The best order of 9 unequal ions in a linear harmonic trap

9 classical particles move on the x axis: 3 of kind A (charge q = 1, trap energy 0.5x²), 5 of kind B (charge q = 3, trap energy 1.5x²) and 1 of kind C (charge q = 9, trap energy 4.5x²). A pair at distance r adds qq′/r. Find the order in the ground state, and enclose its energy E₀.

Bounds, including the cost of other orders, are rounded outwards (lower ones down, upper ones up) after allowing for numerical error, which can move even a round value, and the closest rival's energy is rounded down and its slack up. Percentages come from the printed bounds.

Clusters first. Write each trap energy as kx²/2. The k total 27, so Lagrange's identity bounds the trap energy below by Σ_pairs kk′r²/54, and each pair can be minimized alone.
pair | number | energy | best r | minimum
AA | 3 | (1/54)r² + 1/r | 3 | 0.5000
AB | 15 | (1/18)r² + 3/r | 3 | 1.5000
AC | 3 | (1/6)r² + 9/r | 3 | 4.5000
BB | 10 | (1/6)r² + 9/r | 3 | 4.5000
BC | 5 | (1/2)r² + 27/r | 3 | 13.5000
So E₀ ≥ 149.99. The sum of a triple's three such pair energies has the minimum (certified as below) AAA 1.67358 (×1), ABA 3.75185 (×15), ACA 9.79998 (×3), ABB 8.12376 (×30), ACB 20.32311 (×15), BBB 15.06224 (×10), BCB 33.76666 (×10). Each pair lies in 7 triples, and dividing the total by 7 gives E₀ ≥ 160.59. The 126 clusters of 4, divided by 21, give 170.52. The 126 clusters of 5, divided by 35, give 178.48.

In a fixed order each pair energy is convex in x′ − x, so it lies above its tangent at trial positions, a constant force qq′/r². The particles then decouple. With G the net force on one from the others, minimizing kx²/2 − Gx gives E ≥ E_trial − Σ (kx − G)²/(2k) for that whole order. Take AABBCBBBA at −4.39, −3.69, −2.8, −1.74, −0.27, 1.17, 2.17, 3.26, 4.31. For each later particle, a row gives the distance, the pair energy and the force on that particle.
A₁ | 0.7, 1.4286, 2.0408 | 1.59, 1.8868, 1.1867 | 2.65, 1.1321, 0.4272 | 4.12, 2.1845, 0.5302 | 5.56, 0.5396, 0.097 | 6.56, 0.4573, 0.0697 | 7.65, 0.3922, 0.0513 | 8.7, 0.1149, 0.0132
A₂ | 0.89, 3.3708, 3.7874 | 1.95, 1.5385, 0.789 | 3.42, 2.6316, 0.7695 | 4.86, 0.6173, 0.127 | 5.86, 0.5119, 0.0874 | 6.95, 0.4317, 0.0621 | 8, 0.125, 0.0156
B₃ | 1.06, 8.4906, 8.01 | 2.53, 10.6719, 4.2182 | 3.97, 2.267, 0.571 | 4.97, 1.8109, 0.3644 | 6.06, 1.4851, 0.2451 | 7.11, 0.4219, 0.0593
B₄ | 1.47, 18.3673, 12.4948 | 2.91, 3.0928, 1.0628 | 3.91, 2.3018, 0.5887 | 5, 1.8, 0.36 | 6.05, 0.4959, 0.082
C₅ | 1.44, 18.75, 13.0208 | 2.44, 11.0656, 4.5351 | 3.53, 7.6487, 2.1668 | 4.58, 1.9651, 0.4291
B₆ | 1, 9, 9 | 2.09, 4.3062, 2.0604 | 3.14, 0.9554, 0.3043
B₇ | 1.09, 8.2569, 7.5751 | 2.14, 1.4019, 0.6551
B₈ | 1.05, 2.8571, 2.7211
particle | G | kx | slack
A₁ | −4.4161 | −4.39 | 0.00034
A₂ | −3.5972 | −3.69 | 0.0043
B₃ | −8.4939 | −8.4 | 0.0015
B₄ | −5.3621 | −5.22 | 0.0034
C₅ | −2.1391 | −2.43 | 0.0047
B₆ | 3.5139 | 3.51 | 2.5×10⁻⁶
B₇ | 6.4151 | 6.51 | 0.0015
B₈ | 9.7997 | 9.78 | 6.5×10⁻⁵
A₉ | 4.2797 | 4.31 | 0.00046
The rows' pair energies sum to 8.136 + 9.2268 + 25.1474 + 26.0578 + 39.4294 + 14.2616 + 9.6588 + 2.8571, and the trap adds 67.4197. The minimum for AABBCBBBA is therefore in [202.178, 202.195].

trial for AABBCBBBA | lower | upper | gap/E₀
equal spacing 1.1 from −4.6, matched to the equilibrium | 144 | 208 | 32%
equilibrium rounded to 0.1 | 200.5 | 202.4 | 0.94%
equilibrium rounded to 0.01 | 202.178 | 202.195 | 0.0084%
equilibrium rounded to 0.001 | 202.19299 | 202.19311 | 5.9×10⁻⁵%
Measured from the final upper bound, the cluster bounds leave 26%, 21%, 16% and 12%.

The closest rival, AABBBCBBA, taken at −4.44, −3.74, −2.87, −1.84, −0.87, 0.55, 2.06, 3.19, 4.25, has the unbalanced forces 0.006, −0.034, 0.074, −0.042, −0.074, −0.047, 0.158, −0.057, −0.014, so it can't go below its energy less its slack, 202.417 − 0.008 = 202.409. Certifying all 252 orders (up to reflection) at their equilibria, in interval arithmetic, took 0.7 s. The table has the lowest 14 and the highest two.
rank | order | spacings | E, at least
1 | AABBCBBBA | 0.70, 0.88, 1.06, 1.48, 1.44, 1.00, 1.09, 1.05 | 202.19309
2 | AABBBCBBA | 0.70, 0.87, 1.03, 0.97, 1.42, 1.51, 1.13, 1.06 | 202.417
3 | ABABCBBBA | 1.04, 0.79, 0.75, 1.47, 1.44, 1.00, 1.09, 1.05 | 202.626
4 | ABBACBBBA | 1.05, 1.10, 0.75, 1.14, 1.43, 1.00, 1.09, 1.05 | 202.650
5 | AAABBCBBB | 0.68, 0.58, 0.79, 1.01, 1.45, 1.46, 1.03, 1.18 | 202.862
6 | ABABBCBBA | 1.03, 0.77, 0.73, 0.96, 1.42, 1.51, 1.12, 1.06 | 202.891
7 | AABBCBBAB | 0.70, 0.88, 1.06, 1.48, 1.43, 0.99, 0.77, 0.84 | 202.945
8 | ABBBACBBA | 1.04, 1.08, 0.97, 0.70, 1.10, 1.51, 1.12, 1.06 | 202.986
9 | AABBACBBB | 0.70, 0.88, 1.03, 0.73, 1.12, 1.45, 1.03, 1.18 | 203.076
10 | ABBABCBBA | 1.04, 1.07, 0.70, 0.69, 1.41, 1.51, 1.12, 1.06 | 203.111
11 | AABABCBBB | 0.70, 0.87, 0.74, 0.72, 1.44, 1.46, 1.03, 1.18 | 203.121
12 | AABBBCBAB | 0.70, 0.87, 1.03, 0.97, 1.42, 1.50, 0.80, 0.86 | 203.128
13 | AABBCABBB | 0.70, 0.88, 1.06, 1.47, 1.11, 0.72, 1.00, 1.17 | 203.165
14 | AABCBBBBA | 0.72, 0.91, 1.60, 1.41, 0.94, 0.97, 1.08, 1.04 | 203.180
251 | BBBBAAABC | 1.14, 0.97, 0.89, 0.60, 0.39, 0.40, 0.62, 1.43 | 212.65
252 | BBBAAABBC | 1.14, 0.95, 0.61, 0.39, 0.39, 0.60, 0.89, 1.45 | 212.66
The first equilibrium's energy is at most 202.19310. So 202.19309 ≤ E₀ ≤ 202.19310, and the ground state is AABBCBBBA. Any inequivalent order costs at least 0.22 more, about 0.11% of E₀.